3-state Potts model on the square-octagon lattice, with J₁, J₂, J₃, J₄ and J₅

The infinite square-octagon lattice consists of the integer points (x, y) with exactly one coordinate divisible by 3, with metric R² = x² + y². Each site has one of 3 colours s, and H = Σ J δ(sᵢ, sⱼ), counting each pair once, with couplings labelled by symmetry class.

class | R² | example | pairs per site
1 | 1 | (1,0) to (2,0) | 1/2
2 | 2 | (1,0) to (0,1) | 1
3 | 4 | (−1,0) to (1,0) | 1/2
4 | 5 | (2,0) to (0,1) | 2
5 | 8 | (2,0) to (0,2) | 1

Bound the ground-state energy per site, E₀, for (J₁, J₂, J₃, J₄, J₅) = (4, 2, −1, 1, −1), (8, −7, −3, 4, 7), (4, −1, 2, 2, 1) and (20, 11, 12, 9, 7).

With spatial averages P = ⟨δ(sᵢ, sⱼ)⟩, the energy per site is E = (1/2)J₁P₁ + J₂P₂ + (1/2)J₃P₃ + 2J₄P₄ + J₅P₅. An inequality that holds in every state of a small cluster can be averaged over all the cluster's symmetry images. That makes it a linear constraint on these moments in any configuration, periodic or not. Below, a, b, c, … are the values on a cluster's sites, in order, and brackets give the classes of their pairs. Each step adds a constraint that the last optimum violates, and minimizes E again. The steps were picked from a wider search, with the final certificate known.

For (4, 2, −1, 1, −1), E = 2P₁ + 2P₂ − (1/2)P₃ + 2P₄ − P₅. Term by term, E ≥ −3/2 at the moments (P₁, P₂, P₃, P₄, P₅) = (0, 0, 1, 0, 1).
On the 5-site cluster a (1,0), b (0,1), c (3,1), d (0,2), e (3,2) [bd, ce in class 1; ab in 2; ac, ad in 4; ae in 5; bc, de in a further class 6′, with R² = 9; be, cd in a further class 7, with R² = 10], weights 2, 1, 1, 1, −1 give ⟨Σ N²⟩ = 8 + 4P₂ + 8P₄ − 4P₅ ≥ 4+1+1, or L₁ = 1 + 2P₂ + 4P₄ − 2P₅ ≥ 0. Here N is the total weight of the sites of one colour, and 3 integers with a given sum have the least Σ N² when as equal as possible. It was −1 at the last optimum; now linear programming gives E ≥ −1 at (0, 0, 1, 0, 1/2).
On the 6-site cluster a (1,0), b (2,0), c (0,1), d (3,1), e (0,2), f (3,2) [ab, ce, df in 1; ac, bd in 2; ad, ae, bc, bf in 4; af, be in 5; cd, ef in 6′; cf, de in 7], weights 1, 2, 1, 1, −1, 1 give ⟨Σ N²⟩ = 9 + 4P₁ + 6P₂ + 8P₄ − 2P₅ ≥ 4+4+1, or L₂ = 2P₁ + 3P₂ + 4P₄ − P₅ ≥ 0. It was −1/2, but (0, 0, 1, 1/4, 1) still reaches −1.
On (1,0), (2,0), (0,2) [ab in 1; ac in 4; bc in 5], weights 1, 1, −1 give ⟨Σ N²⟩ = 3 + 2P₁ − 2P₄ − 2P₅ ≥ 1, or L₃ = 1 + P₁ − P₄ − P₅ ≥ 0. It was −1/4; now E ≥ −9/10 at (0, 0, 1, 1/5, 4/5).
On (2,0), (0,1), (2,3) [ab in 4; bc in 5; ac in 6′], weights 1, 1, −1 give ⟨Σ N²⟩ = 3 + 2P₄ − 2P₅ − 2P₆′ ≥ 1, or 1 + P₄ − P₅ − P₆′ ≥ 0. On a (1,0), b (2,0), c (0,1), d (3,1) [ab in 1; ac, bd in 2; ad, bc in 4; cd in 6′], unit weights give ⟨Σ N²⟩ = 4 + 2P₁ + 4P₂ + 4P₄ + 2P₆′ ≥ 4+1+1, or −1 + P₁ + 2P₂ + 2P₄ + P₆′ ≥ 0. Adding these two cancels P₆′ and leaves L₄ = P₁ + 2P₂ + 3P₄ − P₅ ≥ 0. It was −1/5; now E ≥ −3/4 at (0, 0, 1, 1/4, 3/4).
The certificate is E + 3/4 = (1/4)L₃ + (3/4)L₄ + P₁ + (1/2)P₂ + (1/2)(1 − P₃), in which no term is negative. From above, a search of periodic cells suggests colour 1 at (0,−1), (0,1), (2,3), (4,3); colour 2 at (3,−1), (−1,0), (1,0), (3,1), (−1,3), (1,3); otherwise colour 3, with periods (6,0), (0,6) (16-site cell). Per cell 0 of 8, 0 of 16, 8 of 8, 8 of 32 and 12 of 16 pairs are alike, which matches the optimum, so E₀ = −3/4.
Relative to the ordering energy (a uniformly random configuration’s energy minus this one’s), 3/2 + 3/4 = 9/4, the gap went 33%, 11%, 11%, 6.7%, 0, and dropping one constraint reopens it to 3.7% (L₃) or 6.7% (L₄). For general couplings the multipliers are (−2J₄ − 3J₅)/4 on L₃, (2J₄ − J₅)/4 on L₄, (J₁ + 2J₅)/2 on P₁, (2J₂ − 2J₄ + J₅)/2 on P₂ and −J₃/2 on (1 − P₃). Varying J₃ alone, the proof holds for J₃ ≤ 0.

For (8, −7, −3, 4, 7), E = 4P₁ − 7P₂ − (3/2)P₃ + 8P₄ + 7P₅. With L₁ to L₄, E ≥ −17/2 at (0, 1, 1, 0, 0).
On the sites of L₁, weights 2, −1, 1, 1, 1 give ⟨Σ N²⟩ = 8 − 4P₂ + 8P₄ + 4P₅ ≥ 4+1+1, or L₅ = 1 − 2P₂ + 4P₄ + 2P₅ ≥ 0. It was −1; now E ≥ −13/2 at (0, 1, 1, 1/4, 0).
On (1,0), (2,0), (0,1) [ab in 1; ac in 2; bc in 4], weights 1, 1, −1 give ⟨Σ N²⟩ = 3 + 2P₁ − 2P₂ − 2P₄ ≥ 1, or L₆ = 1 + P₁ − P₂ − P₄ ≥ 0. It was −1/4; now E ≥ −6 at (0, 5/6, 1, 1/6, 0).
On the sites of L₂, weights 1, 2, 1, −1, 1, 1 give ⟨Σ N²⟩ = 9 + 4P₁ − 2P₂ + 8P₄ + 6P₅ ≥ 4+4+1, or L₇ = 2P₁ − P₂ + 4P₄ + 3P₅ ≥ 0. It was −1/6; now E ≥ −47/8 at (1/16, 7/8, 1, 3/16, 0).
On (1,0), (0,1), (3,1) [ab in 2; ac in 4; bc in 6′], weights 1, −1, 1 give ⟨Σ N²⟩ = 3 − 2P₂ + 2P₄ − 2P₆′ ≥ 1, or 1 − P₂ + P₄ − P₆′ ≥ 0. On a (1,0), b (2,0), c (0,2), d (3,2) [ab in 1; ac, bd in 4; ad, bc in 5; cd in 6′], unit weights give ⟨Σ N²⟩ = 4 + 2P₁ + 4P₄ + 4P₅ + 2P₆′ ≥ 4+1+1, or −1 + P₁ + 2P₄ + 2P₅ + P₆′ ≥ 0. Adding these two cancels P₆′ and leaves L₈ = P₁ − P₂ + 3P₄ + 2P₅ ≥ 0. It was −1/4; now E ≥ −11/2 at (1/4, 1, 1, 1/4, 0).
The certificate is E + 11/2 = L₆ + 3L₈ + 3(1 − P₂) + (3/2)(1 − P₃) + P₅. Take colour 1 at (0,−1), (−1,0), (1,0), (0,1); colour 2 at (3,−1), (2,0), (4,0), (3,1); otherwise colour 3, with periods (6,0), (0,6) (16-site cell). Per cell 2 of 8, 16 of 16, 8 of 8, 8 of 32 and 0 of 16 pairs are alike, which matches the optimum, so E₀ = −11/2.
Relative to the ordering energy, 7/2 + 11/2 = 9, the gap went 33%, 11%, 5.6%, 4.2%, 0, and dropping one constraint reopens it to 3.7% (L₆) or 4.2% (L₈). As P₁ = 1/4 + (3/4)L₆ + (1/4)L₈ − (1 − P₂) − (1/2)P₅, any configuration within ε of E₀ has 1/4 − (1/2)ε ≤ P₁ ≤ 1/4 + (3/4)ε.

For (4, −1, 2, 2, 1), E = 2P₁ − P₂ + P₃ + 4P₄ + P₅. With L₁ to L₈, E ≥ −1/2 at (0, 1, 0, 0, 1/2).
On (−1,0), (1,0), (0,1) [ac, bc in 2; ab in 3], weights 1, 1, −1 give ⟨Σ N²⟩ = 3 − 4P₂ + 2P₃ ≥ 1, or L₉ = 1 − 2P₂ + P₃ ≥ 0. It was −1; now E ≥ −1/4 at (0, 1/2, 0, 0, 1/4).
On a (1,0), b (2,0), c (0,1), d (0,2) [ab, cd in 1; ac in 2; ad, bc in 4; bd in 5], unit weights give ⟨Σ N²⟩ = 4 + 4P₁ + 2P₂ + 4P₄ + 2P₅ ≥ 4+1+1, or L₁₀ = −1 + 2P₁ + P₂ + 2P₄ + P₅ ≥ 0. It was −1/4; now E ≥ 0 at (0, 2/3, 1/3, 0, 1/3).
On a (1,0), b (2,0), c (0,1), d (3,1), e (0,2), f (3,2), with [ab] for δ(a, b), add these lines, whose means follow the arrows:
  [ab] + [ce] + [df] → 3P₁
  [ad] + [ae] + [bc] + [bf] → 4P₄
  [af] + [be] → 2P₅
  [ef] − [cd] → 0, in class 6′
Over 3⁶ states the least sum is 1, so L₁₁ = −1 + 3P₁ + 4P₄ + 2P₅ ≥ 0. It was −1/3, but (0, 1/2, 0, 0, 1/2) still reaches 0.
On a (0,−1), b (−2,0), c (1,0), d (0,1) [ac, cd in 2; ad in 3; ab, bd in 4; bc in a further class 6, with R² = 9], weights 1, 1, −1, 1 give ⟨Σ N²⟩ = 4 − 4P₂ + 2P₃ + 4P₄ − 2P₆ ≥ 1+1, or 1 − 2P₂ + P₃ + 2P₄ − P₆ ≥ 0. On a (−1,0), b (1,0), c (2,0), d (0,2) [bc in 1; ab in 3; ad, bd in 4; cd in 5; ac in 6], unit weights give ⟨Σ N²⟩ = 4 + 2P₁ + 2P₃ + 4P₄ + 2P₅ + 2P₆ ≥ 4+1+1, or −1 + P₁ + P₃ + 2P₄ + P₅ + P₆ ≥ 0. Adding these two cancels P₆ and leaves L₁₂ = P₁ − 2P₂ + 2P₃ + 4P₄ + P₅ ≥ 0. It was −1/2; now E ≥ 1/4 at (0, 3/4, 1/2, 0, 1/2).
The certificate is E − 1/4 = (1/4)L₁₁ + (1/2)L₁₂ + (3/4)P₁ + P₄. Take colour 1 where 3x + y ≡ 0, 2, 10 mod 12; colour 2 for 4, 6, 8; otherwise colour 3 (16-site cell). Per cell 0 of 8, 12 of 16, 4 of 8, 0 of 32 and 8 of 16 pairs are alike, which matches the optimum, so E₀ = 1/4.
Relative to the ordering energy, 7/3 − 1/4 = 25/12, the gap went 36%, 24%, 12%, 12%, 0, and dropping one constraint reopens it to 4.0% (L₁₁) or 12% (L₁₂). The simpler choice of colour 1 at (2,−3), (1,0), (0,1), (0,5); colour 2 at (1,−3), (0,−2), (0,2), (1,3); otherwise colour 3, with periods (3,0), (0,9) (12-site cell) has moments (0, 1/2, 0, 1/4, 0), so the certificate's nonzero term is P₄ = 1/4, and it lies 1/4 above the lower bound.

For (20, 11, 12, 9, 7), E = 10P₁ + 11P₂ + 6P₃ + 18P₄ + 7P₅. With L₁ to L₁₂, E ≥ 5 at (1/2, 0, 0, 0, 0).
On a (0,−1), b (1,0), c (2,0), d (0,1) [bc in 1; ab, bd in 2; ad in 3; ac, cd in 4], unit weights give ⟨Σ N²⟩ = 4 + 2P₁ + 4P₂ + 2P₃ + 4P₄ ≥ 4+1+1, or L₁₃ = −1 + P₁ + 2P₂ + P₃ + 2P₄ ≥ 0. It was −1/2; now E ≥ 79/11 at (4/11, 3/11, 1/11, 0, 0).
On a (1,0), b (2,0), c (0,1), d (0,2), e (3,2), f (2,3), add:
  [ab] + [cd] → 2P₁
  [ac] − [ef] → 0, in class 2
  [ad] + [bc] + [be] + [df] → 4P₄
  [ae] + [bd] + [cf] → 3P₅
Over 3⁶ states the least sum is 1, so L₁₄ = −1 + 2P₁ + 4P₄ + 3P₅ ≥ 0. It was −3/11; now E ≥ 15/2 at (1/4, 1/4, 0, 1/8, 0).
The certificate is E − 15/2 = L₁₀ + 5L₁₃ + (3/2)L₁₄ + P₃ + (3/2)P₅. Take colour 1 where 4x + 3y ≡ 1, 2, 4, 7 mod 12; colour 2 for 3, 6, 10, 11; otherwise colour 3 (16-site cell). Per cell 2 of 8, 4 of 16, 0 of 8, 4 of 32 and 0 of 16 pairs are alike, which matches the optimum, so E₀ = 15/2.
Relative to the ordering energy, 52/3 − 15/2 = 59/6, the gap went 25%, 3.2%, 0, and dropping one constraint reopens it to 2.5% (L₁₀), 25% (L₁₃) or 3.2% (L₁₄). For general couplings the multipliers are (J₁ − 2J₄)/2 on L₁₀, (2J₂ + 2J₄ − J₁)/4 on L₁₃, (6J₄ − J₁ − 2J₂)/8 on L₁₄, (J₁ − 2J₂ + 2J₃ − 2J₄)/4 on P₃ and (6J₂ + 8J₅ − J₁ − 10J₄)/8 on P₅. Varying J₃ alone, the proof holds for J₃ ≥ 10. Below 10 the structure is beaten by colour 1 where x ≡ 2 mod 3; colour 2 for 1; otherwise colour 3 (4-site cell), with moments (1/2, 0, 1/2, 0, 0).

The searches whose results were kept took 0.5 s.